Bounds on the spin states of a square-planar d⁶ complex

The cluster has seven orbitals and 10 electrons, with model parameters in eV:
- ion A: orbitals xz, yz, xy, z² and x²−y² at ε = −9.5, with x²−y² raised by 1.5; U = 3, J = 0.5
- ligand L: orbitals z² and x²−y² at ε = 0; no interaction
Each atom has Σ εᵢnᵢ + U Σ nᵢ↑nᵢ↓, plus Kanamori's (U − 5J/2)nᵢnⱼ − 2J Sᵢ·Sⱼ + J(c†ᵢ↑c†ᵢ↓cⱼ↓cⱼ↑ + h.c.) for each pair of its orbitals. The hopping −t Σσ (c†ᵢσ cⱼσ + h.c.) has t = 0.6 for A(z²)–L(z²); t = 1.02 for A(x²−y²)–L(x²−y²). Ligand orbitals are named after the d orbitals whose symmetry they share.

E(S) is this finite model's lowest energy with total spin S, measured from −29.5 eV, the rounded minimum without hopping. Which spin is lowest, and how much of the Hilbert space does a proof need?

Bounds are rounded outwards (lower ones down, upper ones up, after a tiny safety margin that can shift even round values). Unless stated otherwise, differences and percentages come from the printed numbers, and those marked ≤ are rounded up.

Write n(s) for an atom with n electrons and spin s. The atomic multiplets used below are
- A: 6(2) at −29.5; 6(1) at −28.637; 6(0) at −27.637 and −25.886; 7(3/2) at −26.5 and −25; 7(1/2) at −26.179 and −25; 8(0) at −22.212, −21 and −19.5; 8(1) at −22 and −20.5
- L: 0 for any filling

Sort the states of spin S into classes by the multiplet on each atom. If a state's parts have lengths xₖ, then ⟨H⟩ ≥ Σ fₖxₖ² − 2Σ τₖₗxₖxₗ, where fₖ is class k's atomic energy and τₖₗ, for l < k, is the norm of the hopping between two classes. So this comparison matrix's lowest eigenvalue bounds E(S) from below. H also conserves the parity of the electron count in each of {A(z²), L(z²)}, {A(x²−y²), L(x²−y²)}, A(xz), A(yz) and A(xy), so each parity sector can have its own matrix, and E(S) is at least the least of their bounds. Numerically a lowest state lies in (even, even, even, even, even) for S = 0, (odd, even, even, even, odd) for S = 1 and (odd, odd, even, odd, odd) for S = 2. There the matrix has 18 classes for S = 0, 13 classes for S = 1 and four classes for S = 2, of which the table lists the main ones.

class | A L | f | τ to earlier rows, S = 0 | τ to earlier rows, S = 1 | τ to earlier rows, S = 2 | x² at the bound, S = 2 | true weight
1 | 6(2) 4(0) | 0 | no such state | no such state | – | 0.923 | 0.923
2 | 6(1) 4(0) | 0.863 | no such state | – | no such state | – | –
3 | 6(0) 4(0) | 1.863 | – | no such state | no such state | – | –
4 | 7(3/2) 3(1/2) | 3 | no such state | 1.16 to 2 | 0.600 to 1 | 0.033 | 0.033
5 | 7(1/2) 3(1/2) | 3.321 | 0.730 to 3 | 0.596 to 2 | no such state | – | –
6 | 6(0) 4(0) | 3.614 | 0.433 to 5 | no such state | no such state | – | –
7 | 7(1/2) 3(1/2) | 4.5 | 1.42 to 3 | 0.818 to 2 | no such state | – | –
8 | 7(3/2) 3(1/2) | 4.5 | no such state | no such state | 1.02 to 1 | 0.043 | 0.043
9 | 8(0) 2(0) | 7.288 | 0.844 to 5 | no such state | no such state | – | –
10 | 8(1) 2(0) | 7.5 | no such state | 0.490 to 4, 0.706 to 5, 0.346 to 7 | no such state | – | –
11 | 8(1) 2(1) | 7.5 | 1.22 to 5, 0.636 to 7 | 0.346 to 4, 0.999 to 5, 0.490 to 7 | no such state | – | –
12 | 8(0) 2(0) | 8.5 | 0.706 to 5, 0.367 to 7 | no such state | no such state | – | –
13 | 8(1) 2(0) | 9 | no such state | 1.18 to 4, 0.0703 to 5, 0.833 to 7 | no such state | – | –
14 | 8(0) 2(0) | 10 | 0.0861 to 5, 1.44 to 7 | no such state | no such state | – | –
the rest | … | … | … | … | … | 0.001 | 0.001

With their entries unrounded, the whole matrices' lowest eigenvalues are at least 0.8951, 0.0370 and −0.3340. Next, keep all states below a cut in f. Alone they give an upper bound. Keeping their coupling to the rest, whose own block is replaced by floors from its comparison matrix, gives a lower bound. For S = 2 the cuts keep 4, 5, 25, 35 and 35 of 35 states. The last row is a verified diagonalization, and the others took 0.5 s in all.

method | E(0) | E(1) | E(2)
classes by charge alone | ≥ 0.553 | ≥ −0.067 | ≥ −0.431
classes by multiplet | ≥ 0.727 | ≥ −0.186 | ≥ −0.345
classes by multiplet and parity | ≥ 0.895 | ≥ 0.037 | ≥ −0.334
cut at 1 eV | ≥ 0.895 | [0.037, 0.863] | [−0.334, 0.001]
cut at 3 eV | [0.895, 1.863] | [0.037, 0.863] | [−0.334, 0.001]
cut at 6 eV | [0.895, 1.040] | [0.037, 0.130] | [−0.334, −0.323]
cut at 10 eV | [0.905, 0.945] | [0.055, 0.057] | [−0.334, −0.333]
cut at 16 eV | [0.907, 0.908] | [0.055, 0.056] | [−0.334, −0.333]
all states | [0.9071, 0.9072] | [0.0555, 0.0556] | [−0.3340, −0.3339]

For S = 2 the multiplet bound in the sector shown is tight to 10⁻⁶ eV before rounding. Finer classes needn't help: for S = 1, splitting the charge classes by multiplet lowers the bound. The ground state is a quintet, and the triplet is 389.4 to 389.6 meV higher. Given its upper bound, the rows down to classes by charge alone already exclude the other spins shown.

With every hopping scaled, the bound by multiplet and parity and a numerical eigenvector give these brackets.

factor | E(0) | E(1) | E(2) | width/|E(2)|
0.25 | [1.79292, 1.79318] | [0.80361, 0.80374] | [−0.02188, −0.02187] | ≤0.05%
0.5 | [1.5938, 1.5954] | [0.6345, 0.6362] | [−0.08664, −0.08663] | ≤0.02%
1.5 | [−0.078, −0.037] | [−0.800, −0.737] | [−0.71247, −0.71246] | ≤0.01%
2 | [−1.229, −1.143] | [−1.792, −1.660] | [−1.19011, −1.19010] | ≤0.01%